The vertical singlet–triplet gap of tetramethyleneethane, by partitioning

Tetramethyleneethane, C₆H₈, is the planar all-trans zigzag CH₂–C(CH₂)–C(CH₂)–CH₂, numbered 1 to 4 in that order, with C5 on C2 and C6 on C3. Its chain bonds lie in the yz plane at ±30° to +y, with the even atoms towards +z, and all its angles are 120°. Its bonds, and their symmetric copies, are C1–C2 = 1.40, C2–C3 = 1.53, C2–C5 = 1.40 and C–H = 1.09 Å. Ĥ is the Coulomb Hamiltonian of 6 π electrons (38 more are frozen) in 6 orbitals: π₁² π₂² π₃¹ π₄¹ of Hartree–Fock (ROHF) in cc-pVDZ, and the 2 virtual π combinations closest to the STO-3G space. Its rounded integrals define a finite-basis problem, not the continuum one. Energies are in mEh, with totals counted from E(ROHF) = −231.740 Eh. The spin-averaged Fock levels are π₁ −466 (30% each on C2 and C3), π₂ −359 (19% each on C2 and C3), π₃ −117, π₄ −91, π₅ 266 (20% each on C2 and C3) and π₆ 419 (31% each on C2 and C3). Percentages are uncertified weights of orbitals on atoms and, below, of vectors in excitations i → a of the ROHF determinant (only the largest are listed). The active orbitals are then relaxed to minimize the mean energy of the two states below (CASSCF), and keep their names.

Bound G = E(triplet) − E(singlet) between the lowest states of each spin in these orbitals (labels in C₂h), from growing sets of perturbatively selected configurations. Bounds are rounded outwards. Widths are taken from the printed bounds; other table entries, intermediate steps and diagnostics use unrounded values.

As an exception, the bounds on G come from the printed bounds on the two energies. The Ritz bound U is rounded up.

Each set starts from the heaviest configuration in its spin's lowest state, as found by an untimed diagonalization. The kept configurations give a Ritz bound U, with residual r. Replacing Ĥ's block among the others by anything smaller gives a lower bound, as a small Schur complement. Two choices are a flat floor q, and a scaled diagonal U + κ(D − U), with D each configuration's mean energy. The best q and κ are found from that whole block, and proved by Cholesky factorizations. For small r, the scaled bound is usually about U − e₂/κ, where e₂ = Σr²/(D − U) is the second-order correction.

The singlet (92 ¹Ag states) starts from π₄ → π₃. Left outside is a state that is 68% π₃ → π₄, too low for a useful κ. With a residual norm of 236.41 and q = 35, the flat bound is 61.58 − √(26.58² + 236.41²) ≈ −176.4.
kept | ms | U | ‖r‖ | q | flat bound | e₂ | κ | scaled bound | state that limits κ
1 | 2 | 88.2 | 236 | 35 | −176.4 | – | – | – | 68% π₃ → π₄
4 | 3 | −34.0 | 191 | 56 | −196.5 | 40.3 | 0.18 | −168.9 | 24% π₂ → π₄
6 | 3 | −50.1 | 171 | 56 | −183.9 | 28.0 | 0.21 | −148.5 | 24% π₂ → π₄
14 | 4 | −77.5 | 100 | 56 | −179.8 | 8.20 | 0.24 | −118.0 | 22% π₁ → π₃
25 | 4 | −85.4 | 42.0 | 56 | −162.1 | 1.29 | 0.25 | −97.0 | 22% π₁ → π₃
41 | 4 | −87.06 | 5.28 | 56 | −132.57 | 0.0216 | 0.26 | −87.28 | 22% π₁ → π₃
With 25 kept, the scaled bound is 9.9 under the uncertified −87.091, and the flat one 75. Plain U − e₂ is no bound: with 4 kept it gives −74.3, above that −87.091. The estimate e₂/κ = 0.083 fails in the last row, whose scaled bound is 0.22 below U.

The triplet (99 ³Bu states) starts from ROHF's occupations. Its largest second-order terms are 15.8 (π₁ → π₅), 14.1 (π₂ → π₆) and 8.54 (π₁ π₂ → π₅ π₆). With a residual norm of 207.15 and q = 22, the flat bound is 12.23 − √(9.77² + 207.15²) ≈ −195.2.
kept | ms | U | ‖r‖ | q | flat bound | e₂ | κ | scaled bound | state that limits κ
1 | 3 | 2.5 | 207 | 22 | −195.2 | 70.0 | 0.06 | −185.4 | 40% π₂ → π₃
4 | 3 | −14.3 | 195 | 22 | −194.8 | 54.6 | 0.11 | −174.3 | 39% π₂ → π₃
7 | 3 | −34.5 | 170 | 22 | −180.8 | 32.9 | 0.16 | −146.9 | 37% π₂ → π₃
16 | 4 | −44.9 | 157 | 22 | −203.6 | 29.6 | 0.19 | −159.4 | 36% π₂ → π₃
27 | 4 | −78.0 | 58.3 | 22 | −126.1 | 2.55 | 0.25 | −89.8 | 33% π₂ → π₃
45 | 5 | −81.223 | 1.16 | 22 | −131.391 | 0.00136 | 0.26 | −81.234 | 33% π₂ → π₃
With 27 kept, the scaled bound is 8.6 under the uncertified −81.225, and the flat one 45. Plain U − e₂ is no bound: with 1 kept it gives −67.5, above that −81.225. Ignoring the signs outside the kept 27, as Gershgorin's discs do, would cut κ from 0.25 to −0.16.

Factorizations show that no other symmetry of either spin in this space falls below its bound. Row by row, with the better lower bound, G lies in [−273.6, 178.9], [−140.3, 154.6], [−96.8, 114.0], [−81.9, 73.1], [−4.4, 19.0] and [5.826, 6.057]. The last is [0.1585, 0.1649] eV, with a width of 3.9% of the uncertified |G| = 5.866 mEh. In this space the singlet is lower, as row 6 is the first to show, although the starting configurations, 85.7 apart, have the opposite order.

Varying C1–C2, with new orbitals and about 45% kept:
C1–C2 | singlet | energy | triplet | energy | G
1.20 Å | ¹Ag, 55% π₄ → π₃ | [4.3, 6.4] | ³Bu, 91% ROHF's occupations | [8.2, 11.1] | [1.8, 6.8]
1.40 Å | ¹Ag, 51% π₄ → π₃ | [−87.28, −87.06] | ³Bu, 84% ROHF's occupations | [−81.234, −81.223] | [5.826, 6.057]
1.70 Å | ¹Ag, 48% π₄ → π₃ | [−12.7, −10.4] | ³Bu, 87% ROHF's occupations | [−12.2, −7.1] | [−1.8, 5.6]